A band-filling lower bound for the Hubbard model on the honeycomb bilayer at n = 3/4

Spin-½ electrons move on an infinite two-dimensional lattice with sites A, B, C and D in each cell. Each cell's bonds, with the far end's cell offset in brackets, are of two types:
  α: A–B, C–D, B–A(1,0), D–C(1,0), B–A(0,1), D–C(0,1), with t = 1
  β (between the layers): A–C, B–D, with t = 0.7
Each site has four bonds.

  H = −Σ_bonds t T_ij + Σ_sites U d_i,

with T_ij = Σ_σ (c†_iσ c_jσ + h.c.), n_i = n_i↑ + n_i↓ and d_i = n_i↑ n_i↓. Here U = 5. There are n = 3/4 electrons per site, or 3 per cell, and e is the ground-state energy per site. How well does Pauli's principle for the Hubbard operators bound e?

Bounds are rounded outwards (lower ones down, upper ones up). Gaps and percentages come from the printed numbers.

All sites are equivalent, so a ground state averaged over lattice symmetries and spin rotations has ⟨n_iσ⟩ = 3/8. Split c_σ into ξ_σ = c_σ(1 − n_−σ) and η_σ = c_σ n_−σ. Their mean anticommutators are 5/8 and 3/8, with no cross term. On a site Σ_σ η†η = 2d and ξ†η = 0, so for any μ and λ, H − μN is a quadratic form in (ξ, η). Each level ε of the hopping matrix gives it the block [[ε − μ, ε − λ], [ε − λ, ε − μ + 2.5]]. Since 0 ≤ A†A ≤ {A, A†} for any sum A of these operators, the matching block of occupations lies between 0 and diag(5/8, 3/8). Its least energy f is the sum of the negative eigenvalues of that diagonal matrix times the form's block. They solve E² − τE + D = 0, with τ the product's trace and D its determinant. With both spins,
  e ≥ 0.75μ + 2 avg f(ε),
where avg is the mean over the levels.

At wave vector k the levels solve ε⁴ − (6.98 + 4 cos k₁ + 4 cos k₂ + 4 cos(k₁ − k₂))ε² + 12.3001 + 14.04 cos k₁ + 14.04 cos k₂ + 2 cos 2k₁ + 4 cos(k₁ + k₂) + 14.04 cos(k₁ − k₂) + 2 cos 2k₂ + 4 cos(2k₁ − k₂) + 4 cos(k₁ − 2k₂) + 2 cos(2k₁ − 2k₂) = 0. Let w sum the products of t over the walks of j steps from A to each site. By j:
    1: 1 on B(−1,0), B(0,−1), B; 0.7 on C. Σw² = 3.49.
    2: 3.49 on A; 1.4 on D(−1,0), D(0,−1), D; 1 on A(−1,0), A(−1,1), A(0,−1), A(0,1), A(1,−1), A(1,0). Σw² = 24.0601.
    3: 6.643 on C; 6.47 on B(−1,0), B(0,−1), B; 2.1 on C(−1,0), C(−1,1), C(0,−1), C(0,1), C(1,−1), C(1,0); 2 on B(−1,−1), B(−1,1), B(1,−1); 1 on B(−2,0), B(−2,1), B(0,−2), B(0,1), B(1,−2), B(1,0). Σw² ≈ 214.17.
    4: 24.0601 on A; 15.372 on 3 sites; 10.94 on 6 sites; 5.6 on 3 sites; 2.8 on 6 sites; 2 on 6 sites; 1 on 6 sites. Σw² ≈ 2177.0.
The moment M_j = avg ε^j is (−1)^j w at the start, and M_2j = Σw². So M_2 = 3.49, M_4 = 24.0601, M_6 ≈ 214.17 and M_8 ≈ 2177.0, and odd ones vanish. Numbers marked ≈ are rounded from exact fractions, which the later steps use.

A site's |t| add up to 3.7, so x = ε/3.7 lies in [−1, 1], and any polynomial p(x) ≤ f there gives a bound. It suffices that p ≤ 0, p ≤ τ and p² − τp + D ≥ 0, which exact root isolation confirms. The mean of x^j is M_j/3.7^j, shown rounded where it is long.
  μ = 0.1, λ = −0.8: τ = ε + 0.8375, D = (21/128)ε − 0.20625, p = −1.657x² + 1.383x − 0.289, and 0.075 + 2(−0.289 − 1.657 × 0.25493) gives e ≥ −1.3479.
  μ = 0, λ = −0.9: τ = ε + 0.9375, D = (21/128)ε − 243/1280, p = 0.635x⁴ + 0.318x³ − 1.954x² + 1.21x − 0.21, and 0 + 2(−0.21 − 1.954 × 0.25493 + 0.635 × 0.12838) gives e ≥ −1.2533.
  μ = −0.1, λ = −1: τ = ε + 1.0375, D = (21/128)ε − 111/640, p = −0.284x⁶ − 0.52x⁵ + 0.964x⁴ + 0.965x³ − 2.007x² + 0.998x − 0.159, and −0.075 + 2(−0.159 − 2.007 × 0.25493 + 0.964 × 0.12838 − 0.284 × 0.083474) gives e ≥ −1.2162.
For the last, with each entry rounded from its exact value:
ε | τ | D | roots | f | p
−3.7 | −2.663 | −0.780 | −2.929, 0.266 | −2.929 | −2.929
−2.775 | −1.738 | −0.629 | −2.045, 0.307 | −2.045 | −2.066
−1.85 | −0.813 | −0.477 | −1.207, 0.395 | −1.207 | −1.208
−0.925 | 0.113 | −0.325 | −0.517, 0.629 | −0.517 | −0.545
0 | 1.038 | −0.173 | −0.146, 1.184 | −0.146 | −0.159
0.925 | 1.963 | −0.022 | −0.011, 1.973 | −0.011 | −0.017
1.85 | 2.888 | 0.130 | 0.046, 2.842 | 0 | −0.002
2.775 | 3.813 | 0.282 | 0.075, 3.737 | 0 | −0.001
3.7 | 4.738 | 0.434 | 0.093, 4.644 | 0 | −0.043

Upper bounds come from trial states. Uncorrelated sites, filled at random so as to minimize just the on-site terms, have energy 0. A Hartree–Fock state in a tripled cell (local spins up to 0.29, hardly any net spin, densities that differ by up to 0.17 on equivalent sites) gives e ≤ −0.8348. Separate strips holding 7/8 of the bonds, in matrix-product states of bond dimension 120, give e ≤ −0.8844. A gap is the distance from a lower bound to −0.8844, relative to the energy 0.8844 gained over the uncorrelated sites.

Higher degrees use longer walks:
highest degree allowed | μ | λ | lower bound | gap | seconds
2 | 0.1 | −0.8 | −1.3479 | 52% | 0.3
4 | 0 | −0.9 | −1.2533 | 42% | 0.2
6 | −0.1 | −1 | −1.2162 | 38% | 0.2
8 | −0.18 | −1.03 | −1.2026 | 36% | 0.2
12 | −0.15 | −1.03 | −1.1997 | 36% | 0.3
16 | −0.15 | −1.03 | −1.1980 | 35% | 0.6
24 | −0.16 | −1.02 | −1.1973 | 35% | 0.8

Bounding the two parts of H separately gives −1.5165 for the free band (at degree 24) and 0 for the on-site term, a gap of 71%. The table's last row closes 50% of that. With λ = μ, so that no multiple of ξ†η = 0 is added to H − μ Σ c†c, degree 24 gives −1.3516 in place of −1.1973.

Anderson's bound instead spreads one cell of H − μN over equivalent terms of an operator h on the sites A00 B00 C00 D00 A01 A10, numbered from 1, and takes its lowest level over all particle numbers. Sites are named by position, so B10 is site B of cell (1,0). The best weights, at μ = 0.82, round to
  h = −2.04 T_12 − 3.86(T_25 + T_26)/2 − 0.1 T_34 − 0.13 T_13 − 1.27 T_24 + 2.23 d_1 + 13.53 d_2 + 0.33 d_3 + 0.43 d_4 + 3.48(d_5 + d_6)/2 − 0.43 n_1 − 1.92 n_2 − 0.09 n_3 − 0.12 n_4 − 0.72(n_5 + n_6)/2.
With 0, 1, 2, … electrons the lowest levels are about 0.00, −4.86, −7.49, −7.72, −7.893, −7.893, −7.891, −7.60, −7.16, −5.95, −4.50, 0.67, 13.44. The proved minimum gives e ≥ [−7.8935 + 0.82 × 3]/4 ≥ −1.3584. A separate certificate, not shown, has less rounded coefficients, and its own minimum over all particle numbers gives −1.3580.
Below, n varies, and new upper bounds are from mean-field states.
n | separate parts | degree 24 | cluster | upper bound
1/4 | −0.7284 | −0.7121 | −0.8831 | −0.6439
1/2 | −1.2066 | −1.1195 | −1.3845 | −0.8943
3/4 | −1.5165 | −1.1973 | −1.3580 | −0.8844
1 | −1.6064 | −0.8792 | −0.9949 | −0.6232
The cluster never beats the degree-24 bound here.

Result: −1.1973 ≤ e ≤ −0.8844, a gap of 35%. The lower bound comes from band filling at degree 24, by a separate certificate that is not shown. The best mean-field energy found, −0.8348, is too high by 0.0496 to 0.3625.